Exactly solvable pieces for the SU(5) Heisenberg model on a bond-depleted face-centred cubic lattice, J = (3/4, 1, 1)

SU(5) spins, each with five colours, sit on an infinite face-centred cubic lattice with 1/6 of its bonds removed. Its 3D cell has three sites (A1 to A3), and A2(0,−1,0) is A2 shifted by (0,−1,0) cells. Each cell's 15 bonds form three symmetry classes:
class 1, J₁ = 3/4: A1–A2, A1–A2(0,−1,0), A1–A3(−1,0,1), A1–A3(0,−1,1), A2–A3, A2–A3(−1,0,0) (making a connected net)
class 2, J₂ = 1: A1–A1(1,0,0), A2–A2(1,−1,0), A3–A3(0,1,0) (making chains)
class 3, J₃ = 1: A1–A1(0,1,0), A1–A1(1,−1,0), A2–A2(1,0,0), A2–A2(0,1,0), A3–A3(1,0,0), A3–A3(1,−1,0) (making sheets)
H = Σ J Pᵢⱼ counts each bond once, and Pᵢⱼ swaps two sites' colours. Bound the ground-state energy per site, e.

Decimal bounds are rounded outwards (lower ones down, upper ones up). Gaps and percentages come from the printed numbers.

Let pₖ be the mean of ⟨P⟩ over class k. The classes have 2, 1 and 2 bonds per site, so e = (3/2)p₁ + p₂ + 2p₃. An operator inequality on a small piece, averaged over its symmetry copies, constrains p₁, p₂ and p₃ in any state. Minimizing e under such constraints gives a lower bound. A piece's sites are numbered as listed. The sum C of all swaps within a set equals Σ (column − row) over the boxes of its Young diagram, which has at most five rows, and subsets' diagrams combine by the Littlewood–Richardson rule. Diagrams are given by row lengths, in the order of the C terms.

Single bonds allow −1 ≤ p₁, p₂, p₃ ≤ 1, so e ≥ −9/2, with the optimum p = (−1, −1, −1).

Stars.
(a) On the six-arm star {A1, A1(1,0,0), A1(−1,0,0), A1(0,1,0), A1(0,−1,0), A1(1,−1,0), A1(−1,1,0)}, P₁₂+P₁₃+P₁₄+P₁₅+P₁₆+P₁₇ = C(1…7) − C(2…7) has minimum −4, at [2,2,1³] [2,2,1,1] (C = −9, −5) and [3,1⁴] [3,1³] (C = −7, −3), and next −3, for example at [2³,1] [2³] (C = −6, −3). Its bonds 1–2, 1–3 (class 2) and 1–4, 1–5, 1–6, 1–7 (class 3) give 2p₂ + 4p₃ ≥ −4, which the last optimum's −6 violates.
(b) On the ten-arm star {A1, A2, A1(1,0,0), A1(−1,0,0), A1(0,1,0), A1(0,−1,0), A2(0,−1,0), A1(1,−1,0), A1(−1,1,0), A3(−1,0,1), A3(0,−1,1)}, P₁₂+P₁₃+P₁₄+P₁₅+P₁₆+P₁₇+P₁₈+P₁₉+P₁,₁₀+P₁,₁₁ = C(1…11) − C(2…11) has minimum −4, at [3,3,2,2,1] [3,3,2,2] (C = −9, −5), [3³,1,1] [3³,1] (C = −7, −3), [4,2³,1] [4,2³] (C = −7, −3) and others, and next −3. Its bonds 1–2, 1–7, 1–10, 1–11 (class 1), 1–3, 1–4 (class 2) and 1–5, 1–6, 1–8, 1–9 (class 3) give 4p₁ + 2p₂ + 4p₃ ≥ −4, which the last optimum's −10 violates.
By (a) and (b), e = (1/8)(2p₂ + 4p₃) + (3/8)(4p₁ + 2p₂ + 4p₃) ≥ −1/2 − 3/2 = −2, now at p = (0, 0, −1).

Simplices gain nothing, as p = (0, 0, −1) still satisfies both inequalities kept for these pieces: p₂ + 2p₃ ≥ −3, from equal weights on the triangle {A1, A1(1,0,0), A1(0,1,0)}; and 2p₁ + p₃ ≥ −3, from equal weights on the triangle {A1, A2, A1(0,1,0)}.

Complete multipartite pieces.
(c) On the complete bipartite graph of 2 + 4 sites {A1, A2(−1,0,0), A2, A1(−1,0,0), A2(0,−1,0), A1(−1,1,0)}, P₁₃+P₁₄+P₁₅+P₁₆+P₂₃+P₂₄+P₂₅+P₂₆ = C(1…6) − C(3…6) − C(1,2) has minimum −6, at [2,1⁴] [2,1,1] [1,1] (C = −9, −2, −1), and next −4, for example at [2,2,1,1] [2,2] [1,1] (C = −5, 0, −1). Its bonds 1–3, 1–5, 2–4, 2–6 (class 1), 1–4, 2–5 (class 2) and 1–6, 2–3 (class 3) give 4p₁ + 2p₂ + 2p₃ ≥ −6, which the last optimum's −2 satisfies.
They gain nothing, as p = (0, 0, −1) still satisfies all 8 inequalities kept for these pieces. The others aren't listed here.

Pieces with weighted inner bonds gain nothing, as p = (0, −1/3, −5/6) has the same energy and satisfies the earlier ones and all 122 inequalities kept for these pieces, which aren't listed here.

Trial states give upper bounds.
A group of n sites, antisymmetrized in n colours, has P = −1 inside. Between groups of n and m sites with s colours in common, ⟨P⟩ = s/(nm).
Colour {A1, A1(1,0,0), A1(0,1,0), A1(1,−1,0)} with 1,2,3,4, {A2, A2(−1,0,0), A2(0,−1,0), A2(1,−1,0)} with 1,2,4,5 and {A3, A3(1,0,0), A3(0,1,0), A3(1,−1,0)} with 1,2,3,5, and repeat by (2,−2,0), (1,1,0) and (0,0,1). Then p₁ = 3/16, p₂ = (5 × (−1) + 7 × 1/4)/12 = −13/48 and p₃ = (10 × (−1) + 14 × 1/4)/24 = −13/48, so e ≤ −17/32 = −0.53125.
Colour {A1, A1(0,1,0), A3(0,0,1), A3(−1,0,1), A3(−1,1,1)} with 1,2,3,4,5 and {A2, A1(1,0,0), A2(1,0,0), A2(1,−1,0)} with 1,2,3,4, and repeat by (1,1,0), (1,−2,0) and (0,0,1). Then p₁ = (5 × (−1) + 13 × 1/5)/18 = −2/15, p₂ = (2 × (−1) + 5 × 1/5 + 2 × 1/4)/9 = −1/18 and p₃ = (5 × (−1) + 9 × 1/5 + 4 × 1/4)/18 = −11/90, so e ≤ −1/2 = −0.5.
Random colours have e = 9/10, and the first state gains 229/160 on that.

Each row keeps the pieces above it, except in the last column. Gaps run from the exact fractions above to the −17/32 of the first state, relative to that gain.
pieces added | inequalities kept for these pieces (the strongest for each left side) | e ≥ | gap | e ≥ from these and single bonds
single bonds | 6 | −4.5000 | 277% | −4.5000
stars | 21 | −2.0000 | 103% | −2.0000
simplices | 2 | −2.0000 | 103% | −4.5000
complete multipartite pieces | 8 | −2.0000 | 103% | −3.7500
pieces with weighted inner bonds | 122 | −2.0000 | 103% | −4.5000
The last column also rests on:
  for complete multipartite pieces, e = (1/4)p₂ + (5/4)p₃ + (3/8)(4p₁ + 2p₂ + 2p₃) ≥ −1/4 − 5/4 − 9/4 = −15/4
Of the inequalities kept in all rows together, 148 aren't printed above, as no bound in the table needs them.

So −2.0000 ≤ e ≤ −0.5312. The first state leaves slack 19/8 in (a) and 25/8 in (b). Multiplied by 1/8 and 3/8, that is 20% and 80% of the gap of 47/32. With e ≤ −17/32, single bonds and the lettered inequalities force p₁ ≤ 0.980; p₃ ≤ 0.985.

Varying J₁ alone also uses:
  4p₁ + 4p₃ ≥ −4, from equal weights on the eight-arm star {A1, A2, A1(0,1,0), A1(0,−1,0), A2(0,−1,0), A1(1,−1,0), A1(−1,1,0), A3(−1,0,1), A3(0,−1,1)}
  4p₁ − p₃ ≥ −3, from weights 2 (1–2, 1–3) and −1 (2–3) on the triangle {A1, A2, A2(0,−1,0)}
The bound is then a broken line:
J₁ | optimal p | e ≥
0 to 1 | (0, −1/3, −5/6) | −2
1 to 2 | (−4/5, 0, −1/5) | −2/5 − (8/5)J₁